Combining N-representability conditions on a budget: two C–N π bonds and one lone pair of the cyanomethyl anion with its C2–C3 bond stretched to 2.95 Å

The cyanomethyl anion (C₂H₂N⁻, SMILES N#C[CH2-], with its heavy atoms numbered from the left), with its C2–C3 bond stretched from 1.35 to 2.95 Å. Its heavy atoms lie in the xy plane. Bond lengths in Å: N–C2 1.18. We keep 6 electrons in 8 localized RHF/cc-pVDZ orbitals, and freeze the other 16. Filled in the mean field: 1 = sp(C2), 2 = πz(N–C2), 3 = π(N–C2). Empty: 4 = πz*(N–C2), 5 = π*(N–C2), 6 = outer sp(C2), 7 = outer πz(N–C2), 8 = outer π(N–C2). Outer orbitals lie beyond the valence shells.

H = Σ h_pq E_pq + ½ Σ (pq|rs)(E_pq E_rs − δ_qr E_ps), where E_pq = a_p†a_q + b_p†b_q, and a and b annihilate up and down electrons. Our bounds are for this finite model, defined by these rounded integrals, with h_pq = h_qp, (pq|rs) = (qp|rs) = (rs|pq) and all others zero. Repulsion integrals under 15 were replaced by their mean field. All energies are in millihartree.
h11 = −2255, h22 = −2329, h33 = −2330, h44 = −2062, h55 = −2061, h66 = −1194, h77 = −1215, h88 = −1209, h13 = 2, h16 = 404, h24 = 37, h27 = 434, h35 = 38, h38 = 432, h47 = −77, h56 = −11, h58 = −76, h68 = 11
(11|11) = 605, (11|22) = 373, (11|33) = 373, (11|44) = 459, (11|55) = 459, (11|66) = 521, (11|77) = 342, (11|88) = 340, (22|22) = 520, (22|33) = 477, (22|44) = 508, (22|55) = 472, (22|66) = 338, (22|77) = 451, (22|88) = 421, (33|33) = 520, (33|44) = 472, (33|55) = 508, (33|66) = 338, (33|77) = 421, (33|88) = 452, (44|44) = 549, (44|55) = 505, (44|66) = 408, (44|77) = 448, (44|88) = 422, (55|55) = 549, (55|66) = 409, (55|77) = 421, (55|88) = 448, (66|66) = 476, (66|77) = 316, (66|88) = 315, (77|77) = 416, (77|88) = 385, (88|88) = 417
(12|12) = 25, (13|13) = 24, (14|14) = 60, (15|15) = 60, (16|16) = 108, (23|23) = 22, (24|24) = 141, (27|27) = 77, (35|35) = 141, (38|38) = 77, (45|45) = 22, (46|46) = 22, (47|47) = 67, (56|56) = 22, (58|58) = 67, (67|67) = 23, (68|68) = 22, (78|78) = 16
(11|16) = −139, (11|24) = −111, (11|27) = −69, (11|35) = −111, (11|38) = −68, (11|47) = 61, (11|58) = 61, (22|16) = −66, (22|24) = 54, (22|27) = −103, (22|35) = 47, (22|38) = −96, (22|47) = −22, (22|58) = −19, (33|16) = −66, (33|24) = 47, (33|27) = −97, (33|35) = 54, (33|38) = −103, (33|47) = −18, (33|58) = −23, (44|16) = −105, (44|27) = −118, (44|38) = −107, (55|16) = −105, (55|27) = −107, (55|38) = −118, (66|16) = −112, (66|24) = −94, (66|27) = −56, (66|35) = −94, (66|38) = −56, (66|47) = 53, (66|58) = 52, (77|16) = −58, (77|24) = 42, (77|27) = −79, (77|35) = 37, (77|38) = −78, (77|47) = −15, (88|16) = −58, (88|24) = 39, (88|27) = −78, (88|35) = 44, (88|38) = −79, (88|58) = −17
(12|14) = −37, (12|67) = 21, (13|15) = −37, (13|68) = 21, (14|46) = −19, (14|67) = −33, (15|56) = −19, (15|68) = −32, (16|24) = 42, (16|27) = 38, (16|35) = 42, (16|38) = 38, (16|47) = −43, (16|58) = −42, (23|45) = 18, (23|78) = 16, (24|27) = −18, (24|35) = 113, (24|38) = −16, (24|47) = −76, (24|58) = −63, (27|35) = −15, (27|38) = 60, (27|47) = 15, (35|38) = −19, (35|47) = −63, (35|58) = −76, (38|58) = 16, (47|58) = 52

What is the best lower bound on the energy E of the lowest singlet that we can find, if the conditions that we add to P, Q and G may cost 3000 in all? The variational 2-RDM (two-electron reduced density matrix) lower bound, or bootstrap, is a semidefinite program. Its unknowns are the one- and two-body moments (expectation values), and it minimizes ⟨H⟩ under conditions that the true state meets. The moments that it finds, the minimizer, need not be those of any state. They can be taken real, and averaged over spin rotations and the changes of orbitals' signs that leave H unchanged. We start with the sum rules ⟨N⟩ = 6, ⟨E_pq N⟩ = 6⟨E_pq⟩ and ⟨S²⟩ = 0, and with ⟨O†O⟩ ≥ 0 for every O that removes two electrons (the P condition), adds two (Q) or moves one (G).

For orbital 1, say, α1 = a1†a1, β1 = b1†b1, α1′ = 1 − α1, n1 = E11, m1 = 2 − n1, S1 is its spin, and z1, s1 and d1 project on zero, single and double occupation. A configuration lists the number of electrons in each orbital. The upper bound comes from a truncated configuration-interaction (CI) trial state, here multireference CISD (up to two electrons moved from 22200000 or 21111000), at −7537.378. Its main configurations, with their weights rounded down, are 22200000 93.0%, 21111000 2.3%, 22002000 1.2%, 20220000 1.2%, 02200200 0.24%, 02220000 0.22%. We build several such states with the help of full CI, which is affordable here, and pick one with a small error. Full CI also guides the search, by showing how much is left to gain. Numbers are computed in floating point unless they are called proved. Proved bounds are rounded outwards. Unproved energies and gains can be off by 1 in their last digit, as we round them so that they add up. Working uses the printed numbers, an expectation value given without working uses the unrounded moments, and a 0 may be a small number rounded.

P, Q and G give −7547.339, which leaves a gap of 9.961. We show a few of the moments, rounded, in units of 10⁻⁴. We mostly pick ones that differ a lot from the trial state's, or that a test below depends on.
moment | meaning | trial state | minimizer
z1 | sp(C2) empty | 74 | 139
m1m2 | holes in sp(C2) times holes in πz(N–C2) | 32 | 290
m1m3 | holes in sp(C2) times holes in π(N–C2) | 33 | 287
m2n4 | holes in πz(N–C2) times electrons in πz*(N–C2) | 834 | 1077
m3n5 | holes in π(N–C2) times electrons in π*(N–C2) | 838 | 1080
S1·S4 | spin correlation of sp(C2) and πz*(N–C2) | 0 | 22
E42² | a pair from πz(N–C2) to πz*(N–C2) | −2260 | −2591
Against the trial state, the minimizer changes the terms of H that move no electrons by +14.95. Among the others, it saves most on moving a pair from πz(N–C2) to πz*(N–C2) (−4.67), then a pair from π(N–C2) to π*(N–C2) (−4.66), then two electrons from πz(N–C2) and π(N–C2) to πz*(N–C2) and π*(N–C2) (−3.08).
With K = n4 + n5 + n6 + n7 + n8 electrons excited, ⟨K(K − 1)⟩/⟨K⟩ would be 1 for double excitations alone. It is 1.09 in the trial state and 1.69 in the minimizer, whose excitations come in larger bunches.

Erdahl's T1 condition is ⟨O†O + OO†⟩ ≥ 0 for any sum O of products of three annihilators. The three-body terms cancel. T2 is like T1, but for products of a creator followed by two annihilators. The negative eigenvalues of the whole T1 matrix, over spin orbitals, add up to −1746 in those units, with most weight on products of the orbitals 235 (8%), 234 (8%), 224 (5%) and 335 (5%). Those of T2 add up to −10612, led by 1†23 (3%), 3†14 (3%), 2†15 (2%) and 4†35 (2%).

To find the numbered tests, we scan thousands of simple inequalities at the minimizer, and pick a few that it breaks, favouring short ones with a large estimated gain.

(1) W = 2 S1·S6 − S1·S4 vanishes unless sp(C2) has an unpaired electron. If only orbital 6 has one too, W ≥ −3/2, and if only 4 has, W ≥ −¼. If both have, W is ¼ in the quartet and −¼ ± ½√7 in the doublets. So, rounding down, W ≥ −(13/8) s1.
⟨(13/8) s1 + 2 S1·S6 − S1·S4⟩ = (13/8)(21) + 2(−24) − 22 ≈ −36, which is impossible. The trial state gives 6.

(2) An odd number of electrons in π(N–C2), πz*(N–C2) and π*(N–C2) leaves a net spin. With Y = m3 + n4 − n5 − 1 and T = S3 − S4 + S5, Y + 2Tz is odd, so its square is at least 1, and averaging over rotations gives 3Y² + 4T² ≥ 3.
⟨Y²⟩ = ⟨1 − m3 − n4 + 3 n5 + 2 z3 + 2 d4 + 2 d5 + 2 m3n4 − 2 m3n5 − 2 n4n5⟩ = 10000 − 701 − 681 + 3(683) + 2(202) + 2(230) + 2(231) + 2(370) − 2(1080) − 2(495) = 9583
⟨T²⟩ = ⟨¾ s3 + ¾ s4 + ¾ s5 − 2 S3·S4 + 2 S3·S5 − 2 S4·S5⟩ = ¾(297) + ¾(221) + ¾(222) − 2(−25) + 2(−182) − 2(31) = 179
⟨3Y² + 4T² − 3⟩ = 3(9583) + 4(179) − 30000 = −535, which is impossible. The trial state gives 601.

(3) An odd number of electrons in πz(N–C2), πz*(N–C2) and π*(N–C2) leaves a net spin. With Y = m2 − n4 + n5 − 1 and T = S2 + S4 − S5, Y + 2Tz is odd, so 3Y² + 4T² ≥ 3.
⟨Y²⟩ = ⟨1 − m2 + 3 n4 − n5 + 2 z2 + 2 d4 + 2 d5 − 2 m2n4 + 2 m2n5 − 2 n4n5⟩ = 10000 − 697 + 3(681) − 683 + 2(202) + 2(230) + 2(231) − 2(1077) + 2(371) − 2(495) = 9587
⟨T²⟩ = ⟨¾ s2 + ¾ s4 + ¾ s5 + 2 S2·S4 − 2 S2·S5 − 2 S4·S5⟩ = ¾(293) + ¾(221) + ¾(222) + 2(−181) − 2(−25) − 2(31) = 178
⟨3Y² + 4T² − 3⟩ = 3(9587) + 4(178) − 30000 = −527, which is impossible. The trial state gives 604. Mixing in 527/1131 ≈ 47% of the trial state would repair it, so alone it can close at most that much of the gap.

(4) The spin of π*(N–C2) can couple to sp(C2) only while that holds one electron, and S1·S5 is −¾ in a singlet and ¼ in a triplet. So S1·S5 ≤ ¼ s1.
⟨¼ s1 − S1·S5⟩ = ¼(21) − 22 = −16.75, which is impossible. The trial state gives 11.9.

T2′ extends T2 by letting each of its two squares add its own single annihilators, on any of the same orbitals, to O. Braces limit O to some orbitals. Three sets in braces give the orbitals for each of O's three factors. Doublet or quartet limits O to that spin. We can ask that a few orbitals have a positive reduced density matrix, with only the electron numbers and spins that the other orbitals can complete. Its higher moments are new unknowns, shared with any other condition on those orbitals.
A condition's cost is its number of Lagrange multipliers: one for an equation or inequality, and r(r + 1)/2 for each spin block with r rows, which makes 6304 for P, Q and G. Its least eigenvalue is that of its matrix at the current minimizer, in the moments' units, with a row for each distinct product of operators. Its gain is the rise in the bound when we add it and solve again. A density matrix has a row for each allowed state. Higher moments are chosen to make the least eigenvalue as large as possible, even where kept conditions share them.
These are the candidates, each tried on its own. Some come from the tests. The others are of types drawn at random, with any orbitals picked from many choices for a large estimated gain, at this minimizer or at the one with another candidate added.
condition | cost | least eigenvalue | gain
(a) (3) alone | 1 | – | 0.161
(b) (4) for every choice of orbitals | 56 | – | 0.204
(c) quartet T2 on {1,2,4,6} | 300 | −37 | 0.856
(d) T2 on {4,5}†{2,4,5}{3,4,5} | 484 | −62 | 1.682
(e) T2′ on {1,3,5,6}†{1,5}{3,5} | 744 | −46 | 0.646
(f) T1 on {4,5}{1,2,3,6}{1,2,3,6,8} | 1386 | −56 | 1.365
(g) T2 on {2,3,4,5}†{4,5}{2,3,4,5} | 1386 | −63 | 1.869
(h) density matrices of {1,3,5,6} and {1,3,5,8} | 1804 | −1.5 | 1.853

Do the gains add? We try some pairs.
conditions | cost | sum of their gains | gain together
(a) and (d) | 485 | 1.843 | 1.682
(a) and (f) | 1387 | 1.526 | 1.365
(a) and (g) | 1387 | 2.030 | 1.869
(b) and (e) | 800 | 0.850 | 0.705
(b) and (g) | 1442 | 2.073 | 1.902
(c) and (f) | 1686 | 2.221 | 1.912
(c) and (g) | 1686 | 2.725 | 2.210
(c) and (h) | 2104 | 2.709 | 2.998
(d) and (e) | 1228 | 2.328 | 1.924
(e) and (f) | 2130 | 2.011 | 1.720
(e) and (h) | 2548 | 2.499 | 1.853
(f) and (g) | 2772 | 3.234 | 2.215
Of these pairs, (f) and (g) overlap most, by 1.019. (c) and (h) help each other most, by 0.289.

These are all the combinations that fit the budget and leave no room for another candidate.
conditions | cost | sum of their gains | gain together
(a), (b), (c), (d), (e) and (f) | 2971 | 4.914 | 2.587
(a), (b), (c), (d), (e) and (g) | 2971 | 5.418 | 2.467
(a), (b), (c), (d) and (h) | 2645 | 4.756 | 3.317
(a), (b), (c), (e) and (h) | 2905 | 3.720 | 2.998
(a), (b), (f) and (g) | 2829 | 3.599 | 2.215
We keep (a), (b), (c), (d) and (h). Adding up the separate gains would have chosen (a), (b), (c), (d), (e) and (g), and lost 0.850.

The gap is now 6.644. What is still wrong with the minimizer?
moment | meaning | trial state | minimizer
d4 | πz*(N–C2) doubly occupied | 165 | 197
d7 | outer πz(N–C2) doubly occupied | 9 | 20
n5 | electrons in π*(N–C2) | 599 | 681
m1m2 | holes in sp(C2) times holes in πz(N–C2) | 32 | 162
E42E53 | electrons from πz(N–C2) to πz*(N–C2) and from π(N–C2) to π*(N–C2) | −3081 | −3258
Against the trial state, the minimizer changes the terms of H that move no electrons by +12.56. Among the others, it saves most on moving two electrons from πz(N–C2) and π(N–C2) to πz*(N–C2) and π*(N–C2) (−3.99), then a pair from π(N–C2) to π*(N–C2) (−3.20), then a pair from πz(N–C2) to πz*(N–C2) (−3.05).
⟨K(K − 1)⟩/⟨K⟩ is 1.33, against 1.09 in the trial state.

The negative eigenvalues of T1 add up to −342, led by 224 (12%), 234 (8%), 244 (7%) and 116 (5%). Those of T2 add up to −2709, led by 1†24 (3%), 4†24 (2%), 2†24 (2%) and 4†15 (2%).

(5) This tests the amplitude for moving an electron from πz(N–C2) to outer πz(N–C2) with the T2 operators u = b4†a2a4, v = b7†a2a7 and w = b4†a4a7, writing (u,v) for ⟨u†v + vu†⟩.
(u,u) = ⟨α2α4β4′ + α2′α4′β4⟩ = ⟨½ n4 − d4 + ⅔ S2·S4⟩ = ½(667) − 197 + ⅔(−202) ≈ 1.8
(v,v) = ⟨α2α7β7′ + α2′α7′β7⟩ = ⟨½ n7 − d7 + ⅔ S2·S7⟩ = ½(86) − 20 + ⅔(−31) ≈ 2.3
(w,w) = ⟨α4β4′α7 + α4′β4α7′⟩ = ⟨½ n4 − d4 + ⅔ S4·S7⟩ = ½(667) − 197 + ⅔(0) = 136.5
(u,v) = ⟨−a4†b7†b4a7⟩ = ⟨⅔ S4·S7⟩ = ⅔(0) = 0
(u,w) = ⟨−a7†a2α4 + a7†a2β4⟩ = ⟨⅙ E72n4 + ⅓ E42E74⟩ = ⅙(35) + ⅓(34) ≈ 17.2
(v,w) = ⟨−a4†b7†b4a2⟩ = ⟨−⅙ E72n4 − ⅓ E42E74⟩ = −⅙(35) − ⅓(34) ≈ −17.2
For O = 4u − 4v − w, (O,O) = 16(1.8) + 16(2.3) + 136.5 − 32(0) − 8(17.2) + 8(−17.2) ≈ −73, which is impossible. The trial state gives 120.

Leaving out each addition in turn would lose 0.000, 0.000, 0.567, 0.319 and 1.300. So (4) for every choice of orbitals, for one, could now be dropped. For comparison, P, Q and G would leave 5.881 with all of T1 at a cost of 15792, or 1.785 with all of T2′ at a cost of 164856.

For the conditions that we kept, the Lagrange multipliers write H as a constant plus terms with nonnegative expectation values (a sum-of-squares certificate, too long to print). Rounding them and the trial state, checking in exact arithmetic and rounding the result outwards proves −7544.023 ≤ E ≤ −7537.377.
Evaluating the certificate in the trial state shows where the remaining gap is, rounded so as to add up: 1.255 in P, 0.353 in Q, 3.892 in G, 0.507 in quartet T2 on {1,2,4,6}, 0.270 in T2 on {4,5}†{2,4,5}{3,4,5} and 0.367 in the density matrices of {1,3,5,6} and {1,3,5,8}. The other conditions have under 0.001 each. Full CI gives −7538.654, so 1.276 of the gap is the trial state's own error.